The magnetization curve of the spin-1 Heisenberg ladder with staggered dimerization

Each cell n ∈ ℤ has spins aₙ and bₙ of length 1 (ħ = 1), and

H = H₀ − h Sᶻ_total, with H₀ = Σₙ [bₙ·aₙ₊₁ + 0.25 aₙ·bₙ₊₁ + 2 aₙ·bₙ].

Bound M, the ground state's Sᶻ per cell, for h ≥ 0.

Bounds on energies, M and h are rounded outwards (lower ones down, upper ones up). Widths come from the printed bounds.

Let e(h) be the ground-state energy per cell. At h = 3.6, the translates of

K = 0.7 b₁·a₂ + 0.3 b₂·a₃ + 0.25 a₁·b₂ + 0.6 a₁·b₁ + 1.4 a₂·b₂ − 0.9 aᶻ₁ − 2.4 aᶻ₂ − 0.3 aᶻ₃ − 1.4 bᶻ₁ − 2.2 bᶻ₂

add up to H. The lowest sectors of K begin at −5.519 for total Sᶻ = 0 (51 states), −5.849 for 1 (45), −6.004 for 2 (30) and −5.950 for 3 (15). So e(3.6) ≥ −6.004.

Below, L ≤ e comes in the same way from clusters of up to seven spins, with optimized weights. These are separate certificates, which are not printed, and L(3.6) = −5.925 improves on the bound from K. A matrix-product state with ⟨H₀⟩ ≤ ε and magnetization m (both rounded safely) gives e ≤ U = ε − hm, rounded up. Reversing all spins shows that M ≥ 0 for h > 0. A ground state at h is a trial state at h′, so (h′ − h)M ≤ U(h) − L(h′), and the best h′ on each side gives the last column. A cluster certificate proves M = 2 for h > 6.501.

h | ε | m | U | L | proved M
0 | −4.5517 | 0 | −4.5517 | −4.616 | within ±0.14
0.6 | −4.5286 | 0.0426 | −4.5541 | −4.641 | 0 to 0.26
1.2 | −4.4081 | 0.176 | −4.6193 | −4.715 | 0.002 to 0.41
1.8 | −4.1719 | 0.3326 | −4.7705 | −4.863 | 0.10 to 0.57
2.4 | −3.8079 | 0.5057 | −5.0215 | −5.107 | 0.26 to 0.73
3 | −3.315 | 0.6881 | −5.3793 | −5.455 | 0.45 to 0.91
3.6 | −2.6845 | 0.879 | −5.8489 | −5.925 | 0.65 to 1.08
4.2 | −2.0421 | 1.0447 | −6.4298 | −6.494 | 0.84 to 1.24
4.8 | −1.131 | 1.2473 | −7.118 | −7.172 | 1.04 to 1.44
5.4 | −0.1024 | 1.4489 | −7.9264 | −7.982 | 1.25 to 1.62
6 | 1.1172 | 1.6626 | −8.8584 | −8.894 | 1.46 to 1.82
6.6 | 3.25 | 2 | −9.95 | −9.95 | 2

The trial magnetization rises at every step of this grid until it saturates.

At h = 3, the rows 2.4 and 3.6 give (−5.107 + 5.3793)/0.6 ≤ M ≤ (−5.3793 + 5.925)/0.6. That interval depends on the cluster (a run of sites in the order a₁, b₁, a₂, …) as follows.

best of up to three clusters of each length, by the sum of both L | L(2.4) | L(3.6) | M(3) | width, as a part of saturation | time
a₁…b₂ | −5.337 | −6.077 | 0.07 to 1.17 | 55% | 0.07 s
a₁…a₃ | −5.195 | −6.004 | 0.30 to 1.05 | 38% | 0.2 s
a₁…b₃ | −5.12 | −5.932 | 0.43 to 0.93 | 25% | 0.4 s
first table (up to 7 spins) | −5.107 | −5.925 | 0.45 to 0.91 | 23% | 2 s

The rounded table can't prove an exactly flat plateau, but it limits how wide one can be. A state of magnetization M has ⟨H₀⟩ ≥ L + hM for every row of the first table. To be a ground state it must lie at or below every trial energy, which is possible only between the fields listed here for chosen values of M.

M | ⟨H₀⟩ ≥ | lowest h | highest h
0 | −4.616 | 0 | (−4.4081 + 4.616)/0.176 ≤ 1.19
1 | −2.294 | (−2.294 + 3.315)/(1 − 0.6881) ≥ 3.27 | (−1.131 + 2.294)/(1.2473 − 1) ≤ 4.71